Choosing N-representability conditions beyond P, Q and G: three C–C π bonds of [3]dendralene

[3]dendralene (C₆H₈, SMILES C=CC(=C)C=C, with its heavy atoms numbered from the left). Bond lengths in Å: C1–C2, C5–C6 1.33; C3–C4 1.34. We keep 6 electrons in 6 localized RHF/6-31G orbitals, and freeze the other 38. Filled in the mean field: 1 = π(C1–C2), 2 = π(C5–C6), 3 = π(C3–C4). Empty: 4 = π*(C1–C2), 5 = π*(C5–C6), 6 = π*(C3–C4).

H = Σ h_pq E_pq + ½ Σ (pq|rs)(E_pq E_rs − δ_qr E_ps), where E_pq = a_p†a_q + b_p†b_q, and a and b annihilate up and down electrons. Our bounds are for this finite model, defined by these rounded integrals, with h_pq = h_qp, (pq|rs) = (qp|rs) = (rs|pq) and all others zero. Repulsion integrals under 8 were replaced by their mean field. All energies are in millihartree.
h11 = −1611, h22 = −1611, h33 = −1676, h44 = −1303, h55 = −1303, h66 = −1371, h12 = −3, h13 = −63, h14 = 80, h16 = −10, h23 = −63, h25 = −80, h26 = −10, h34 = 11, h35 = −11, h36 = −155, h45 = −20, h46 = 59, h56 = −59
(11|11) = 443, (11|22) = 178, (11|33) = 214, (11|44) = 459, (11|55) = 177, (11|66) = 225, (22|22) = 443, (22|33) = 214, (22|44) = 177, (22|55) = 459, (22|66) = 225, (33|33) = 438, (33|44) = 222, (33|55) = 222, (33|66) = 453, (44|44) = 498, (44|55) = 177, (44|66) = 235, (55|55) = 498, (55|66) = 235, (66|66) = 494
(14|14) = 136, (16|16) = 10, (25|25) = 136, (26|26) = 10, (34|34) = 10, (35|35) = 10, (36|36) = 133, (46|46) = 8, (56|56) = 8
(11|16) = −32, (11|34) = −31, (11|36) = 39, (11|46) = 9, (22|26) = −32, (22|35) = 31, (22|36) = 39, (22|56) = −9, (33|13) = 8, (33|14) = −40, (33|16) = 30, (33|23) = 8, (33|25) = 40, (33|26) = 30, (33|34) = 33, (33|35) = −33, (44|16) = −34, (44|25) = 8, (44|26) = 8, (44|34) = −34, (44|36) = 40, (44|46) = 11, (55|14) = −8, (55|16) = 8, (55|26) = −34, (55|35) = 34, (55|36) = 40, (55|56) = −11, (66|13) = 10, (66|14) = −43, (66|16) = 33, (66|23) = 10, (66|25) = 43, (66|26) = 33, (66|34) = 34, (66|35) = −34, (66|36) = 18, (66|46) = 9, (66|56) = −9
(13|14) = −19, (13|36) = 18, (14|46) = −21, (16|34) = 8, (23|25) = 19, (23|36) = 18, (25|56) = −21, (26|35) = −8, (36|46) = 22, (36|56) = −22

How cheaply can we bound the energy E of the lowest singlet to within 0.15? The variational 2-RDM (two-electron reduced density matrix) lower bound, or bootstrap, is a semidefinite program. Its unknowns are the one- and two-body moments (expectation values), and it minimizes ⟨H⟩ under conditions that the true state meets. The moments that it finds, the minimizer, need not be those of any state. They can be taken real, and averaged over spin rotations. We start with the sum rules ⟨N⟩ = 6, ⟨E_pq N⟩ = 6⟨E_pq⟩ and ⟨S²⟩ = 0, and with ⟨O†O⟩ ≥ 0 for every O that removes two electrons (the P condition), adds two (Q) or moves one (G). At each step we try further conditions, going on to larger ones, up to a limit, if none gains much. We shortlist them by their results, and from that list keep the cheapest that meets the target, or else the cheapest that gains at least two thirds as much as the best.

For orbital 1, say, α1 = a1†a1, β1 = b1†b1, α1′ = 1 − α1, n1 = E11, m1 = 2 − n1, S1 is its spin, and s1 and d1 project on single and double occupation. A configuration lists the number of electrons in each orbital. The upper bound comes from a trial state, here the lowest singlet eigenvector, at −6129.902. Its main configurations, with their weights rounded down, are 222000 88.2%, 022200 3.5%, 202020 3.5%, 220002 3.3%, 121101 0.14%, 211011 0.14%. Numbers are computed in floating point unless they are called proved. Proved bounds are rounded outwards. Unproved energies and gains can be off by 1 in their last digit, as we round them so that they add up. Working uses the printed numbers, an expectation value given without working uses the unrounded moments, and a 0 may be a small number rounded.

Step 1. P, Q and G give −6133.127, which leaves a gap of 3.225. We show a few of the moments, rounded, in units of 10⁻⁴. We mostly pick ones that differ a lot from the trial state's, or that a test below depends on.
moment | meaning | trial state | minimizer
d4 | π*(C1–C2) doubly occupied | 390 | 415
m1m2 | holes in π(C1–C2) times holes in π(C5–C6) | 66 | 420
m1n5 | holes in π(C1–C2) times electrons in π*(C5–C6) | 66 | 384
m2n4 | holes in π(C5–C6) times electrons in π*(C1–C2) | 66 | 384
E41² | a pair from π(C1–C2) to π*(C1–C2) | −3827 | −3906
E63² | a pair from π(C3–C4) to π*(C3–C4) | −3722 | −3810
E13E64 | electrons from π(C3–C4) to π(C1–C2) and from π*(C1–C2) to π*(C3–C4) | −259 | −335
Against the trial state, the minimizer changes the terms of H that move no electrons by +6.34. Among the others, it saves most on moving a pair from π(C3–C4) to π*(C3–C4) (−1.18), then a pair from π(C1–C2) to π*(C1–C2) (−1.06), then a pair from π(C5–C6) to π*(C5–C6) (−1.06).
With K = n4 + n5 + n6 electrons excited, ⟨K(K − 1)⟩/⟨K⟩ would be 1 for double excitations alone. It is 1.15 in the trial state and 1.85 in the minimizer, whose excitations come in larger bunches.

Erdahl's T1 condition is ⟨O†O + OO†⟩ ≥ 0 for any sum O of products of three annihilators. The three-body terms cancel. T2 is like T1, but for products of a creator followed by two annihilators. The negative eigenvalues of the whole T1 matrix, over spin orbitals, add up to −2441 in those units, with most weight on products of the orbitals 346 (8%), 356 (8%), 124 (7%) and 125 (7%). Those of T2 add up to −10833, led by 1†36 (3%), 2†36 (3%), 4†14 (2%) and 5†25 (2%).

To find the numbered tests, we scan thousands of simple inequalities at the minimizer, and pick a few that it breaks, favouring short ones with a large estimated gain. For contrast, we sometimes add one that it meets.

(1) This tests the amplitude for moving two electrons from π(C3–C4) and π*(C1–C2) to π(C1–C2) and π*(C3–C4) with the T2 operators u = b4†a1a4, v = b4†a4a6 and w = b6†a3a4, writing (u,v) for ⟨u†v + vu†⟩.
(u,u) = ⟨α1α4β4′ + α1′α4′β4⟩ = ⟨α4 − α1′α4 + α1′β4 − α4β4⟩ = 428 − 413 + 414 − 415 = 14
(v,v) = ⟨α4β4′α6 + α4′β4α6′⟩ = ⟨β4 − α4β4 + α4α6 − β4α6⟩ = 428 − 415 + 94 − 104 = 3
(w,w) = ⟨α3α4β6′ + α3′α4′β6⟩ = ⟨α4 − α3′α4 + α3′β6 − α4β6⟩ = 428 − 101 + 410 − 104 = 633
(u,v) = ⟨−a6†a1α4 + a6†a1β4⟩ = −2 + 6 = 4
(u,w) = ⟨−a1†b6†b4a3⟩ = 126
(v,w) = ⟨a6†b6†b4a3⟩ = −11
For O = 6u − 2v − w, (O,O) = 36(14) + 4(3) + 633 − 24(4) − 12(126) + 4(−11) = −503, which is impossible. The trial state gives 295. Mixing in 503/798 ≈ 63% of the trial state would repair it, so alone it can close at most that much of the gap.

T2′ extends T2 by letting each of its two squares add its own single annihilators, on any of the same orbitals, to O. Braces limit O to some orbitals. Three sets in braces give the orbitals for each of O's three factors. Doublet or quartet limits O to that spin. We can ask that a few orbitals have a positive reduced density matrix, with only the electron numbers and spins that the other orbitals can complete. Its higher moments are new unknowns, shared with any other condition on those orbitals.
A condition's cost is its number of Lagrange multipliers: one for an equation or inequality, and r(r + 1)/2 for each spin block with r rows, which makes 2034 for P, Q and G. Its least eigenvalue is that of its matrix at the current minimizer, in the moments' units, with a row for each distinct product of operators. Its gain is the rise in the bound when we add it and solve again. A density matrix has a row for each allowed state. Higher moments are chosen to make the least eigenvalue as large as possible, even where kept conditions share them.
To search for good orbitals for a type of condition, we estimate the gains of many choices, solve with up to three of the most promising, and list the best. Other candidates may just take the orbitals of a numbered test. In all we solve with 28 conditions, and list 11.
condition | cost | least eigenvalue | gain
(1) alone | 1 | – | 0.075
density matrix of {1,3} | 15 | −2.0 | 0.011
quartet T2 on {1,2,6} | 45 | −35 | 0.155
T2′ on {1,3} | 81 | −8.2 | 0.011
T2 on {4,6}†{4}{1,3,6} | 99 | −14 | 0.103
T2 on {2,3,5}†{2}{3,5,6} | 216 | −24 | 0.231
T1 on {1,3,4,6} | 220 | −49 | 0.887
doublet T2 on {1,3,6}†{1,4}{3,4} | 231 | −37 | 0.214
T2 on {1,4}†{3,4,6}{1,3,4,6} | 543 | −47 | 0.528
T1 on {2,3}{1,3,6}{4,5,6} | 587 | −60 | 1.134
T2′ on {1,2,6} | 606 | −50 | 0.182
We keep T1 on {1,3,4,6}, and the gap falls to 2.338.

Step 2. The unit is now 10⁻⁵.
moment | meaning | trial state | minimizer
m1m2 | holes in π(C1–C2) times holes in π(C5–C6) | 657 | 3533
m2n6 | holes in π(C5–C6) times electrons in π*(C3–C4) | 973 | 4048
n5n6 | electrons in π*(C5–C6) times electrons in π*(C3–C4) | 903 | 3889
E52² | a pair from π(C5–C6) to π*(C5–C6) | −38273 | −39011
E62m1 | an electron from π(C5–C6) to π*(C3–C4), times holes in π(C1–C2) | −311 | −3521
⟨K(K − 1)⟩/⟨K⟩ is 1.71, against 1.15 in the trial state.

The negative eigenvalues of T1 add up to −17558, led by 356 (12%), 124 (11%), 125 (9%) and 346 (8%). Those of T2 add up to −78702, led by 2†36 (4%), 6†25 (3%), 5†25 (3%) and 6†26 (3%).

(2) This tests the amplitude for moving a pair from π*(C5–C6) to π*(C3–C4) with the T2′ operators u = b6†b2a5, v = b5†b2a6 and w = α1′a5.
(u,u) = ⟨β2α5β6′ + β2′α5′β6⟩ = ⟨α5 − β2′α5 + β2′β6 − α5β6⟩ = 4277 − 4136 + 1032 − 1028 = 145
(v,v) = ⟨β2β5′α6 + β2′β5α6′⟩ = ⟨α6 + β2′β5 − β2′α6 − β5α6⟩ = 4258 + 4124 − 993 − 1028 = 6361
(w,w) = ⟨α1′α5 + α1′α5′⟩ = ⟨α1′⟩ = 4191
(u,v) = ⟨−a6†b6†b5a5⟩ = −1101
(u,w) = ⟨b6†b2α1′⟩ = −948
(v,w) = 0
For O = 7u + v + w, (O,O) = 49(145) + 6361 + 4191 + 14(−1101) + 14(−948) + 2(0) = −11029, which is impossible. The trial state gives 11394. So alone it can close at most 11029/22423 ≈ 49% of the gap.

(3) The spin of π*(C3–C4) can couple to π*(C5–C6) only while that holds one electron, and S5·S6 is −¾ in a singlet and ¼ in a triplet. So S5·S6 ≥ −¾ s5.
⟨¾ s5 + S5·S6⟩ = ¾(273) + (−168) ≈ 37, so it holds. The trial state gives 69.

The Brillouin conditions are ⟨[H, E_pq]⟩ = 0, which holds in any eigenstate.
We solve with 20 conditions, and list 10.
condition | cost | least eigenvalue | gain
(2) alone | 1 | – | 0.130
density matrix of {5,6} | 15 | −19 | 0.015
Brillouin conditions | 15 | – | 0.000
T2′ on {2,3} | 81 | −140 | 0.024
density matrix of {2,5,6} | 105 | −29 | 0.519
quartet T2 on {2,3,5,6} | 300 | −574 | 0.887
doublet T2 on {2,5}†{2,3,5}{2,5,6} | 406 | −498 | 0.517
T1 on {2,3}{1,3,6}{4,5,6} | 587 | −593 | 0.831
T2′ on {1,5,6}†{1,2}{5,6} | 606 | −441 | 0.340
T1 on {1,5,6}{2,3,6}{2,3,5,6} | 616 | −590 | 1.118
We keep quartet T2 on {2,3,5,6}, and the gap falls to 1.451.

Step 3. The unit is now 10⁻⁴.
moment | meaning | trial state | minimizer
m1m2 | holes in π(C1–C2) times holes in π(C5–C6) | 66 | 217
m1n5 | holes in π(C1–C2) times electrons in π*(C5–C6) | 66 | 211
n4n6 | electrons in π*(C1–C2) times electrons in π*(C3–C4) | 90 | 226
E52² | a pair from π(C5–C6) to π*(C5–C6) | −3827 | −3878
E61m2 | an electron from π(C1–C2) to π*(C3–C4), times holes in π(C5–C6) | −31 | −322
⟨K(K − 1)⟩/⟨K⟩ is 1.43, against 1.15 in the trial state.

The negative eigenvalues of T1 add up to −953, led by 124 (13%), 356 (12%), 125 (11%) and 346 (11%). Those of T2 add up to −3963, led by 2†36 (4%), 1†36 (4%), 6†26 (4%) and 5†14 (3%).

(4) This tests the amplitude for moving an electron from π(C1–C2) to π*(C3–C4) with the T2′ operators u = b6†b1a4, v = a6†a1a4, w = α2′a4 and x = b3†a1b1.
(u,u) = ⟨β1α4β6′ + β1′α4′β6⟩ = ⟨α4 − β1′α4 + β1′β6 − α4β6⟩ = 424 − 408 + 64 − 63 = 17
(v,v) = ⟨α1α4α6′ + α1′α4′α6⟩ = ⟨α4 − α1′α4 + α1′α6 − α4α6⟩ = 424 − 404 + 64 − 51 = 33
(w,w) = ⟨α2′α4 + α2′α4′⟩ = ⟨α2′⟩ = 421
(x,x) = ⟨α1β1β3′ + α1′β1′β3⟩ = ⟨β3′ + α1′β1′ − α1′β3′ − β1′β3′⟩ = 426 + 401 − 58 − 48 = 721
(u,v) = ⟨a1†b6†b1a6⟩ = 10
(u,w) = ⟨b6†b1α2′⟩ = −84
(u,x) = ⟨a1†b6†b3a4⟩ = −61
(v,w) = ⟨a6†a1α2′⟩ = −78
(v,x) = ⟨a6†b1†b3a4⟩ = −104
(w,x) = 0
For O = 11u + 8v + 3w + 2x, (O,O) = 121(17) + 64(33) + 9(421) + 4(721) + 176(10) + 66(−84) + 44(−61) + 48(−78) + 32(−104) + 12(0) = −2698, which is impossible. The trial state gives 4917.

We solve with 24 conditions, and list 10.
condition | cost | least eigenvalue | gain
Brillouin conditions | 15 | – | 0.003
quartet T2 on {1,5,6} | 45 | −23 | 0.034
density matrix of {1,2,6} | 105 | −2.5 | 0.061
doublet T2 on {4,6}†{2,5,6}{2,5,6} | 171 | −15 | 0.045
T2′ on {2,3,6}†{1,2}{1,4} | 541 | −18 | 0.087
T2′ on {1,5,6} | 606 | −23 | 0.034
T1 on {1,5,6}{2,3,6}{2,3,5,6} | 616 | −18 | 0.260
T2 on {2,5}†{1,4}{1,2,3,4,6} | 633 | −20 | 0.078
T1 on {1,2,3,5,6} | 875 | −19 | 0.341
T2 on {1,2,3,4,5}†{2,5}{2,5,6} | 940 | −47 | 0.193
We keep T1 on {1,5,6}{2,3,6}{2,3,5,6}, and the gap falls to 1.191.

Step 4.
moment | meaning | trial state | minimizer
m1m2 | holes in π(C1–C2) times holes in π(C5–C6) | 66 | 168
m1n5 | holes in π(C1–C2) times electrons in π*(C5–C6) | 66 | 154
m2n4 | holes in π(C5–C6) times electrons in π*(C1–C2) | 66 | 153
E41² | a pair from π(C1–C2) to π*(C1–C2) | −3827 | −3863
E52² | a pair from π(C5–C6) to π*(C5–C6) | −3827 | −3864
Against the trial state, the minimizer changes the terms of H that move no electrons by +3.24. Among the others, it saves most on moving a pair from π(C5–C6) to π*(C5–C6) (−0.50), then a pair from π(C1–C2) to π*(C1–C2) (−0.49), then an electron from π*(C1–C2) to π*(C3–C4) (−0.44).

The negative eigenvalues of T1 add up to −587, led by 124 (11%), 356 (10%), 236 (9%) and 145 (9%). Those of T2 add up to −2450, led by 6†26 (4%), 6†14 (4%), 6†56 (4%) and 2†36 (3%).

We solve with 14 conditions, and list 7.
condition | cost | least eigenvalue | gain
Brillouin conditions | 15 | – | 0.003
T2′ on {1,2} | 81 | 14 | 0.000
T2 on {2,4,5}†{1,4,6}{1,4,6} | 423 | −9.6 | 0.035
density matrix of {1,2,5,6} | 860 | −0.56 | 0.274
T1 on {1,2,3,5,6} | 875 | −4.1 | 0.081
doublet T2 on {1,3,5,6}†{1,4}{1,4,5,6} | 1176 | −20 | 0.156
T1 on {1,2,6}{1,3,4}{3,4,5,6} | 1396 | −19 | 0.353
We keep the density matrix of {1,2,5,6}, and the gap falls to 0.917.

Step 5.
moment | meaning | trial state | minimizer
m2 | holes in π(C5–C6) | 807 | 835
m1m2 | holes in π(C1–C2) times holes in π(C5–C6) | 66 | 97
m2n4 | holes in π(C5–C6) times electrons in π*(C1–C2) | 66 | 108
E64 | an electron from π*(C1–C2) to π*(C3–C4) | −178 | −202
E52² | a pair from π(C5–C6) to π*(C5–C6) | −3827 | −3853

The negative eigenvalues of T1 add up to −443, led by 134 (10%), 124 (9%), 235 (9%) and 146 (9%). Those of T2 add up to −1559, led by 6†14 (4%), 6†25 (4%), 4†25 (4%) and 4†46 (4%).

We solve with 18 conditions, and list 8.
condition | cost | least eigenvalue | gain
T2 on {4,5,6}†{6}{2,3,4,5} | 378 | −4.8 | 0.005
T1 on {2,6}{2,3,5}{3,4,6} | 396 | −9.8 | 0.107
T2′ on {2,4,6} | 606 | −5.7 | 0.003
density matrix of {2,3,5,6} | 860 | −0.13 | 0.237
quartet T2 on {2,3,4,5,6} | 1275 | −16 | 0.150
T1 on {1,2,6}{1,3,4}{3,4,5,6} | 1396 | −16 | 0.263
all of T1 | 2695 | −20 | 0.530
T2 on {3,4,6}†{3,4,5}{1,2,3,5,6} | 3747 | −13 | 0.099
We keep all of T1, and the gap falls to 0.387.

Step 6.
moment | meaning | trial state | minimizer
m1n6 | holes in π(C1–C2) times electrons in π*(C3–C4) | 97 | 122
m2n4 | holes in π(C5–C6) times electrons in π*(C1–C2) | 66 | 89
n4n6 | electrons in π*(C1–C2) times electrons in π*(C3–C4) | 90 | 116
E41² | a pair from π(C1–C2) to π*(C1–C2) | −3827 | −3842
E52² | a pair from π(C5–C6) to π*(C5–C6) | −3827 | −3839

The whole T1 matrix has hardly any negative part. The negative eigenvalues of T2 add up to −166, led by 4†14 (11%), 5†25 (8%), 1†14 (4%) and 4†44 (4%).

We solve with 11 conditions, and list 7.
condition | cost | least eigenvalue | gain
quartet T2 on {1,3,4,6} | 300 | −0.05 | 0.000
density matrix of {2,3,5,6} | 860 | −0.05 | 0.115
T1 on {1,2,6}{1,3,4}{3,4,5,6} | 1396 | 0 | 0.000
T2 on {1,2,3,4,6}†{1,3,4}{1,3,4,6} | 3315 | −7.4 | 0.043
T2′ on {1,2,3,6}†{1,4,6}{2,3,4,5,6} | 7962 | −9.9 | 0.117
T2 on {2,4,5,6}†{3,4,5,6}{1,2,3,4,5,6} | 9852 | −2.2 | 0.019
all of T2 | 27531 | −13 | 0.360
The last addition has cut the gain of T1 on {1,2,6}{1,3,4}{3,4,5,6} from 0.263 to 0.000. We keep all of T2, and the gap falls to 0.027.

These six additions cost 32222, and meet the target. Leaving out each addition in turn would lose 0.000, 0.000, 0.000, 0.000, 0.000 and 0.360. So all of T1, the costliest that the target can spare, could now be dropped, which would save 2695 and leave a gap of 0.027. For comparison, P, Q and G would leave 0.509 with all of T1 at a cost of 2695, or 0.027 with all of T2′ at a cost of 30201.

For the conditions that we kept, the Lagrange multipliers write H as a constant plus terms with nonnegative expectation values (a sum-of-squares certificate, too long to print). Rounding them and the trial state, checking in exact arithmetic and rounding the result outwards proves −6129.929 ≤ E ≤ −6129.902.
Evaluating the certificate in the trial state shows where the remaining gap is, rounded so as to add up: 0.001 in P, 0.002 in Q, 0.001 in all of T1 and 0.023 in all of T2. The other conditions have under 0.001 each.